An electron in a disc with a magnetic field, a flux line and a Neumann wall: Temple and Lehmann bounds

In effective atomic units, H = ½(−i∇ + A)² acts in the 2D continuum region r < 4, with ∂ψ/∂r = 0 at r = 4. The vector potential A_φ = 0.125r + 0.25/r describes a uniform field B = 0.25 and a line of 0.25 flux quanta at the centre. States go as e^(imφ). The wave function is regular at r = 0. Enclose E, the lowest level with m = −1. Levels are counted within that sector.

Bounds, including intermediate ones, are rounded outwards (lower ones down, upper ones up). Gaps and percentages come from the printed numbers.

If E < ρ ≤ E₂, the second level, then (H − E)(H − ρ) ≥ 0. That gives Temple's E ≥ ⟨H⟩ − variance/(ρ − ⟨H⟩) whenever ⟨H⟩ < ρ. Here ½(m/r + A_φ)² = (9/32)/r² − 0.09375 + 0.0078125r², so the kinetic energy has angular momentum 3/4. Since −0.09375 + 0.0078125r² ≥ −0.0939, and the second level without it is at least 0.7725, E₂ ≥ 0.6786. Rounding down, take ρ = 0.67.

Put r = 4x and write the radial function as r^(3/4) f(x). On 0 < x < 1,
  Hf = [−2x f″ − 5f′ − (6x − 8x³)f]/(64x).
The measure is x^(5/2) dx, and f needs f′(1) = −(3/4)f(1). The first three basis functions are
  f₁ = 11 − 3x²,  Hf₁ = −3/8 + (53/32)x² − (3/8)x⁴
  f₂ = 19x² − 11x⁴,  Hf₂ = −133/32 + (185/32)x² + (109/32)x⁴ − (11/8)x⁶
  f₃ = 27x⁴ − 19x⁶,  Hf₃ = −(297/16)x² + (387/16)x⁴ + (165/32)x⁶ − (19/8)x⁸
i, j | ⟨fᵢ, fⱼ⟩ | ⟨fᵢ, Hfⱼ⟩ | ⟨Hfᵢ, Hfⱼ⟩
1, 1 | 832/35 | 36411/29260 | 25597753/258424320
1, 2 | 5056/285 | 329177/288420 | 1531567/5829120
2, 2 | 5056/345 | 5431961/2595780 | ≈1.28253913
1, 3 | 30656/2185 | 80089/78660 | 3521861/9856512
2, 3 | 7616/621 | 17323373/7315380 | ≈1.98452944
3, 3 | 7616/713 | 17590891/5689740 | ≈3.84739387

Alone, f₁ has ⟨H⟩ = 36411/695552 ≈ 0.052348 and variance 0.001427. Subtracting 0.001427/0.6177 ≈ 0.002310 gives E ≥ 0.05003.
The 2×2 secular equation ε² − 0.816789ε + 0.0386737 ≈ 0 has roots 0.050467 and 0.76633 (rounded up), so E ≤ 0.050467. Lehmann's vector, which maximizes the Temple bound, is near
  f = 7f₁ − f₂ = 77 − 40x² + 11x⁴,
  Hf = 49/32 + (93/16)x² − (193/32)x⁴ + (11/8)x⁶,
with ⟨H⟩ ≈ 0.0505747 and variance 8.182e-5. Subtracting 8.182e-5/0.6194 ≈ 0.0001321 gives E ≥ 0.050442.
The 3×3 secular equation ε³ − 3.17522ε² + 1.89641ε − 0.0877271 ≈ 0 has roots 0.050455, 0.72436 and 2.4005 (rounded up), so E ≤ 0.050455. Lehmann's vector is near
  f = 43f₁ − 9f₂ + f₃ = 473 − 300x² + 126x⁴ − 19x⁶,
  Hf = 681/32 + (5/8)x² − (723/32)x⁴ + (561/32)x⁶ − (19/8)x⁸,
with ⟨H⟩ ≈ 0.050455025 and variance 9.191e-7. Subtracting 9.191e-7/0.6195 ≈ 0.000001484 gives E ≥ 0.05045354.

More polynomials close the gap, which is given relative to Δ = E₂ − E ≈ 0.673:
functions | Ritz upper | Temple with Ritz's vector | Lehmann lower | gap/Δ | seconds
1 | 0.0524 | 0.0500 | 0.0500 | 0.0036 | 0.002
2 | 0.050467 | 0.050415 | 0.050443 | 3.6e-5 | 0.003
3 | 0.05045415 | 0.05045331 | 0.05045358 | 8.5e-7 | 0.003
4 | 0.0504540588 | 0.0504540547 | 0.0504540560 | 4.2e-9 | 0.005

The lower bound that each floor gives, with three functions (the last is min Hψ/ψ for a polynomial with one node):
floor | ρ | Lehmann
potential's minimum | 0.6786 | 0.050453605
local energy | 0.723 | 0.050454038
At ρ = 0.67, raising the lower bound from 0.05045358 to 0.0504540560 closes 84% of the 3-function gap.

The sector's lowest level of H + gr² is concave in g, with slope ⟨r²⟩. Local-energy bounds put it above 0.059533 at g = 0.001, above 0.041326 at g = −0.001 and below 0.050455 at g = 0. The two chords give 9.078 ≤ ⟨r²⟩ ≤ 9.129.